Certifying the spin gap of a seven-site cluster with 10 bonds in the Hubbard model

The seven sites have one orbital each, and the 10 bonds are 1–2–…–7, 1–4, 2–4, 2–5 and 5–7. The Hamiltonian is H = −t Σ hᵢⱼ + U Σ nᵢ↑nᵢ↓, where hᵢⱼ = Σσ (c†ᵢσ cⱼσ + h.c.) hops along a bond. Here t = 1 and U = 1, so energies are in units of t.

For six electrons in this finite lattice model, E(S) is the lowest energy with total spin S. Which spin lies lowest, and by how much?

Bounds are rounded outwards (lower ones down, upper ones up). Gaps and percentages come from the rounded numbers.

The one-electron levels are −3.161, −1.692, 0, 0.692, 1 (twice) and 2.161, so six free electrons close a shell below a gap of 0.692. Site by site, the frontier orbitals are (0.71, 0, −0.71, 0, 0, 0, 0) at 0 and (0.42, −0.15, 0.42, −0.15, −0.60, 0.35, 0.35) at 0.692.

S | multiplets | free electrons | E(S) ≤ (numerical eigenvector)
0 | 490 | −9.71 | −8.371
1 | 588 | −9.01 | −8.035
2 | 140 | −6.32 | −5.802
3 | 7 | −2.16 | −2.160

The trial states suggest Δ = E(1) − E(0) ≈ 0.336, but a positive lower bound on Δ needs a lower bound on E(1) above −8.371. We minimize ⟨H⟩ over moments for which ⟨A†B⟩ is a positive semidefinite matrix, and verify the dual solution in interval arithmetic. The sector enters as ⟨A†Z⟩ = 0 for Z = Σnᵢ − 6 and the total Sᶻ − S and S⁺, which annihilate a multiplet's top state. Moments are averaged over the eight permutations of the sites that preserve H. Rung 0 draws A and B from 1, cᵢσ, nᵢ, nᵢ↑nᵢ↓, cᵢ↑cᵢ↓ and the spins Sᵢ, and each later rung adds a family, all together with adjoints, spin-rotated images and i ↔ j.

rung | added | moments | seconds | E(0) ≥ | E(1) ≥ | Δ ≥ | Δ ≤
0 | – | 68 and 120 | 0.08 | −9.124 | −8.999 | −0.628 | 1.089
1 | nᵢ↓cᵢ↑ on the 7 sites | 92 and 168 | 0.09 | −8.502 | −8.090 | 0.281 | 0.467
2 | Sᶻᵢcⱼ↑ + S⁻ᵢcⱼ↓ on the 10 bonds | 180 and 363 | 0.2 | −8.394 | −8.051 | 0.320 | 0.359
3 | Sᶻᵢcₖ↑ + S⁻ᵢcₖ↓ on the 7 pairs i, k two bonds apart | 264 and 564 | 0.5 | −8.381 | −8.046 | 0.325 | 0.346
4 | c†ᵢσ cⱼσ′ and cᵢσ cⱼσ′ on the 10 bonds | 330 and 722 | 0.7 | −8.379 | −8.039 | 0.332 | 0.344
5 | c†ⱼ↓cᵢ↑cᵢ↓ on the 10 bonds | 442 and 974 | 1.2 | −8.376 | −8.037 | 0.334 | 0.341
6 | nᵢcⱼ↑ on the 10 bonds | 599 and 1298 | 2.4 | −8.374 | −8.037 | 0.334 | 0.339

Rung 1 is the first to prove Δ > 0, and the last bracket is 1.5% as wide as the expected gap. For the other spins, rung 0 without the condition on S⁺ gives E(S) ≥ −6.322 for all S ≥ 2. So the ground state is a singlet, and these bounds put every other spin at least 0.334 higher. Here the sectors are small enough for verified Cholesky factorizations of H − E. With the numerical eigenvectors they give −8.3715 ≤ E(0) ≤ −8.3714 and −8.0359 ≤ E(1) ≤ −8.0358, so 0.3355 ≤ Δ ≤ 0.3357. The differences of each rung's two lower bounds, 0.412, 0.343, 0.335, 0.340, 0.339 and 0.337 from rung 1 on, are only estimates. At rung 6, a rotation-invariant mixture with only ⟨S²⟩ ≥ 2 has 599 moments and gives E(1) ≥ −8.124, a loss of 0.087. Keeping Sᶻ = 1 but dropping the condition on S⁺ gives −8.037, with no loss at these digits.

Some uncertified moments at rung 6, beside the symmetry-averaged trial states', are:

moment | S = 0, optimum | S = 0, trial | S = 1, optimum | S = 1, trial
⟨Sᶻ₁⟩ | 0.000 | 0.000 | 0.361 | 0.361
⟨Sᶻ₂⟩ | 0.000 | 0.000 | −0.001 | −0.001
⟨Sᶻ₅⟩ | 0.000 | 0.000 | 0.182 | 0.182
⟨Sᶻ₆⟩ | 0.000 | 0.000 | 0.049 | 0.049
⟨h₁₂⟩ | 0.830 | 0.830 | 0.725 | 0.725
⟨h₂₄⟩ | 1.296 | 1.296 | 1.308 | 1.308
⟨h₂₅⟩ | 0.597 | 0.596 | 0.755 | 0.755
⟨h₅₆⟩ | 1.177 | 1.179 | 0.785 | 0.785
⟨h₆₇⟩ | 1.410 | 1.410 | 1.638 | 1.638
electrons per orbital at 0.000 | 1.934 | 1.937 | 1.000 | 1.000
electrons per orbital at 0.692 | 0.062 | 0.059 | 0.998 | 0.998
electrons per orbital at 1.000 | 0.007 | 0.006 | 0.011 | 0.011
electrons per orbital at 2.161 | 0.013 | 0.014 | 0.007 | 0.007

For other values of U the first rungs give these lower bounds on Δ.

U | E(0) ≤ | E(1) ≤ | difference | rung 1 | rung 2 | rung 3 | rung 4 | rung 5 | rung 6
−8 | −27.034 | −21.566 | 5.468 | 4.423 | 4.704 | 4.764 | 5.096 | 5.280 | 5.362
−2 | −13.044 | −11.484 | 1.560 | 1.358 | 1.426 | 1.463 | 1.524 | 1.551 | 1.556
2 | −7.306 | −7.232 | 0.074 | −0.107 | 0.033 | 0.043 | 0.057 | 0.068 | 0.071
4 | −5.922 | −6.073 | −0.151 | −0.598 | −0.246 | −0.224 | −0.199 | −0.175 | −0.162
8 | −4.653 | −4.848 | −0.195 | −0.905 | −0.354 | −0.312 | −0.263 | −0.237 | −0.216
16 | −3.769 | −3.931 | −0.162 | −0.945 | −0.345 | −0.283 | −0.224 | −0.202 | −0.182